Thermal correlation of the spin-½ transverse-field Ising ferromagnet on the three-leg ladder at T = 3

The infinite three-leg ladder has sites A, B and C in each cell (x). The bonds are A–A(1), A–B, B–B(1), B–C, C–C(1) and their translates, where a bare letter means cell 0. Each site has Pauli matrices X, Y, Z, and H is the sum of −XᵢXⱼ over bonds and −(1/2) Zᵢ over sites. Bound ⟨X₁X₂⟩, where spin 1 is on A and spin 2 is on A(1), in any equilibrium state at temperature T = 3 that has all of H's symmetries.

Bounds are rounded outwards (lower ones down, upper ones up), unless marked "about". Gaps come from the printed numbers.

In equilibrium no local operator a can lower the free energy, which gives the energy–entropy balance ⟨a†[H,a]⟩/T ≥ ⟨a†a⟩ ln(⟨a†a⟩/⟨aa†⟩). The right side is convex, and so at least its tangent (1 + t)⟨a†a⟩ − c⟨aa†⟩ whenever c ≥ eᵗ.

Number the nearby sites 3 = A(−1), 4 = B, 5 = A(2), 6 = B(1). Then [H, X₁] = −iY₁ and [H, Z₁] = 2iY₁X₂ + 2iY₁X₃ + 2iY₁X₄, and so on. Symmetry, with complex conjugation, reduces the averages needed below to m₁ = ⟨X₁X₂⟩, m₂ = ⟨Y₁Y₂⟩, m₃ = ⟨Z₁Z₂⟩, m₄ = ⟨X₁X₄⟩, m₅ = ⟨X₂X₃⟩, m₆ = ⟨X₂X₄⟩, m₇ = ⟨Z₁⟩, m₈ = ⟨Z₁X₂X₃⟩ and m₉ = ⟨Z₁X₂X₄⟩. Each inequality is scaled to whole numbers.

For a lower bound:
a = X₁X₂ + Y₁Y₂ − Z₁Z₂ has ⟨a†a⟩ = 3 + 2m₁ + 2m₂ − 2m₃, ⟨aa†⟩ = 3 + 2m₁ + 2m₂ − 2m₃ and ⟨a†[H,a]⟩ = 8m₁ + 8m₄ + 8m₅ + 8m₆, and with t = 0, c = 1 gives m₁ + m₄ + m₅ + m₆ ≥ 0.
a = Z₂ − iX₁Y₂ has ⟨a†a⟩ = 2 − 2m₁, ⟨aa†⟩ = 2 + 2m₁ and ⟨a†[H,a]⟩ = −4 + 8m₁ + 4m₄ − 4m₅ − 4m₆ + 2m₇, and with t = 1/4, c = 9/7 gives −53 + 325m₁ + 56m₄ − 56m₅ − 56m₆ + 28m₇ ≥ 0.
a = X₂ − iY₂ + X₁Z₂ has ⟨a†a⟩ = 3 − 2m₁ + 2m₇, ⟨aa†⟩ = 3 + 2m₁ − 2m₇ and ⟨a†[H,a]⟩ = −2 + 7m₁ − m₂ + 4m₄ − 4m₅ − 4m₆ + m₇ − 2m₈ − 2m₉, and with t = 1/2, c = 5/3 gives −1 + 52m₁ − 2m₂ + 8m₄ − 8m₅ − 8m₆ − 36m₇ − 4m₈ − 4m₉ ≥ 0.
Added with weights 178, 3, 2, these make −161 + 1257m₁ − 4m₂ + 362m₄ − 6m₅ − 6m₆ + 12m₇ − 8m₈ − 8m₉ ≥ 0. As no m exceeds 1 in size, m₁ ≥ −245/1257, about −0.195.

For an upper bound:
a = Z₂ + iX₁Y₂ − iY₁X₂ − Z₁ has ⟨a†a⟩ = 4 + 4m₁ + 4m₂ − 4m₃, ⟨aa†⟩ = 4 − 4m₁ − 4m₂ − 4m₃ and ⟨a†[H,a]⟩ = 8 + 16m₁ + 8m₂ − 8m₃ + 8m₄ + 8m₅ + 8m₆, and with t = 2, c = 15/2 gives 31 − 55m₁ − 59m₂ − 31m₃ + 4m₄ + 4m₅ + 4m₆ ≥ 0.
a = Z₂ + iX₁Y₂ + iY₁X₂ + Z₁ has ⟨a†a⟩ = 4 + 4m₁ − 4m₂ + 4m₃, ⟨aa†⟩ = 4 − 4m₁ + 4m₂ + 4m₃ and ⟨a†[H,a]⟩ = 8 + 16m₁ − 8m₂ + 8m₃ + 8m₄ + 8m₅ + 8m₆ + 8m₇, and with t = 2, c = 15/2 gives 31 − 55m₁ + 59m₂ + 31m₃ + 4m₄ + 4m₅ + 4m₆ + 4m₇ ≥ 0.
Added with weights 1, 1, these make 62 − 110m₁ + 8m₄ + 8m₅ + 8m₆ + 4m₇ ≥ 0. As no m exceeds 1 in size, m₁ ≤ 9/11, about 0.818.

Imposing this for every a on k connected sites, at 12 equally spaced t up to ±1.375, with stationarity and positive density matrices on k + 1 sites, is a semidefinite program. Gaps are relative to a 14-site cluster's uncertified 0.36.
k | shapes of k sites | unknown averages | m₁ ≥ | m₁ ≤ | gap | time
1 | 2 | 11 | −0.495 | 0.999 | 415% | 0.2 s
2 | 3 | 52 | 0.030 | 0.759 | 203% | 0.5 s
3 | 5 | 324 | 0.170 | 0.638 | 130% | 9 s

At k = 3, the range is [−0.975, 0.975] without the balance inequalities, [0.150, 0.974] with only the negative t, [0.139, 0.638] with only the positive t, and [0.165, 0.779] with four t up to ±1.125. Leaving out stationarity gives [0.165, 0.645]. At other temperatures, with the t spaced to suit, it is [0.072, 0.097] at T = 12, [0.121, 0.237] at T = 6, [0.155, 0.973] at T = 3/2 and [0.100, 0.974] at T = 3/4.